Rydberg blockade on a 7-site fragment of the face-centred cubic lattice, at detuning Δ = 2

Among 7 atoms, the blockaded pairs are 1–2, 1–3, 1–4, 2–4, 2–7, 3–4, 3–7, 4–5, 4–6, 4–7. No such pair may be doubly excited. In units of half the Rabi frequency, H = −Σ σˣᵢ − Δk on the allowed configurations, where k counts excited atoms and Δ = 2. Bound the lowest energy E₀.

Bounds, including those on Hψ/ψ, ⟨k⟩ and the cliques' levels, are rounded outwards (lower ones down, upper ones up). Widths come from the printed bounds.

Keeping the blockade only inside the cliques {1,2}, {3,4,7}, {5}, {6} enlarges the space, which can only lower the energy. Each clique is then a superatom whose drive grows as √size, with lowest level −(2 + √(4 + 4×3))/2 = −3, −(2 + √(4 + 4×2))/2 > −2.733 and −(2 + √(4 + 4×1))/2 > −2.415, so E₀ ≥ −3 − 2.733 − 2×2.415 = −10.563.

Off-diagonal elements are ≤ 0, so E₀ ≥ min Hψ/ψ for any ψ > 0 (Barta). The N(k) configurations with k excitations leave at most F(k) atoms free to be excited. Take ψ = 1.37ᵏ. Then Hψ/ψ (last column) is lowest for an excited set that leaves the most free:
k | N | such a set | its free atoms | F | −k/1.37 − 2k − 1.37F ≥
0 | 1 | {} | {1…7} | 7 | −9.59
1 | 7 | {5} | {1,2,3,6,7} | 5 | −9.58
2 | 11 | {5,6} | {1,2,3,7} | 4 | −10.94
3 | 8 | {1,5,6} | {7} | 1 | −9.56
4 | 2 | {1,5,6,7} | {} | 0 | −10.92
So this ψ gives E₀ ≥ −10.94. From above, ψ = 2.3ᵏ weights the rows by N×5.29ᵏ ≈ 1, 37.0, 308, 1184, 1566. The unrounded weights give ⟨k⟩ ≥ 3.381, so E₀ ≤ −(2 + 2/2.3)⟨k⟩ ≤ −9.70.

Now let ψ be any function of k. Barta gives E₀ ≥ −10.24 if every ratio r(k) = ψ(k+1)/ψ(k) has F(k)r(k) ≤ 10.24 − 2k − k/r(k−1). Rounding each down:
  r(0) = 10.24/7 → 1.462
  r(1) = (10.24 − 2 − 1/1.462)/5 → 1.511
  r(2) = (10.24 − 4 − 2/1.511)/4 → 1.229
  r(3) = (10.24 − 6 − 3/1.229)/1 → 1.798
and finally 10.24 − 8 − 4/1.798 ≈ 0.015 ≥ 0. This is a tridiagonal eigenproblem with squared off-diagonals (k+1)F(k) = 7, 10, 12, 4. Rayleigh's upper bound replaces F(k) by its mean (k+1)N(k+1)/N(k), giving 7, 2²×11/7 ≈ 6.29, 3²×8/11 ≈ 6.55, 4²×2/8 ≈ 4.00.

Or each excited atom brings its own factor:
atoms | neighbours | factor | true occupation ≈
5, 6 | 5: {4} | 2.36 | 0.85
1, 2, 3, 7 | 1: {2,3,4} | 1.37 | 0.40
4 | 4: {1,2,3,5,6,7} | 0.12 | <0.0001
Of the 29 configurations, none is worse than the first of these three:
  {4} excited, none free: −2 − 1/0.12 ≥ −10.334
  {5,6} excited, {1,2,3,7} free: −4 − 2/2.36 − 4×1.37 ≥ −10.328
  none excited, all free: −4×1.37 − 0.12 − 2×2.36 ≥ −10.320
So E₀ ≥ −10.334, against −10.94 with one factor.

Barta's and Rayleigh's bounds, each optimized separately, with parameters counted after symmetry and widths relative to the 1.767795 that driving provably gains below −8:
  ψ(k), from the two tridiagonal eigenvalues (4 parameters): [−10.2344, −9.7062], 30%
  a factor per excited atom (3 parameters): [−10.3105, −9.7264], 33%
  × a function of k (6 parameters): [−10.2146, −9.7341], 27%
  × a factor per free atom (7 parameters): [−9.767865, −9.767795], 0.0040%
  × second-neighbour pair factors (8 parameters): [−9.767864, −9.767795], 0.0039%
  eigenvector (all 29 configurations): [−9.767796, −9.767795]

Eigenvectors also give E₀ ≥ −8.9525 at Δ = 1.75 and −10.6107 at 2.25. By concavity in Δ, the ground state's ⟨k⟩ lies between 4(9.767795 − 8.9525) = 3.26118 and 4(10.6107 − 9.767795) = 3.37162. So a measurement finds one of the 2 maximum independent sets with probability ≥ ⟨k⟩ − 3 ≥ 0.26118 (numerically 0.48).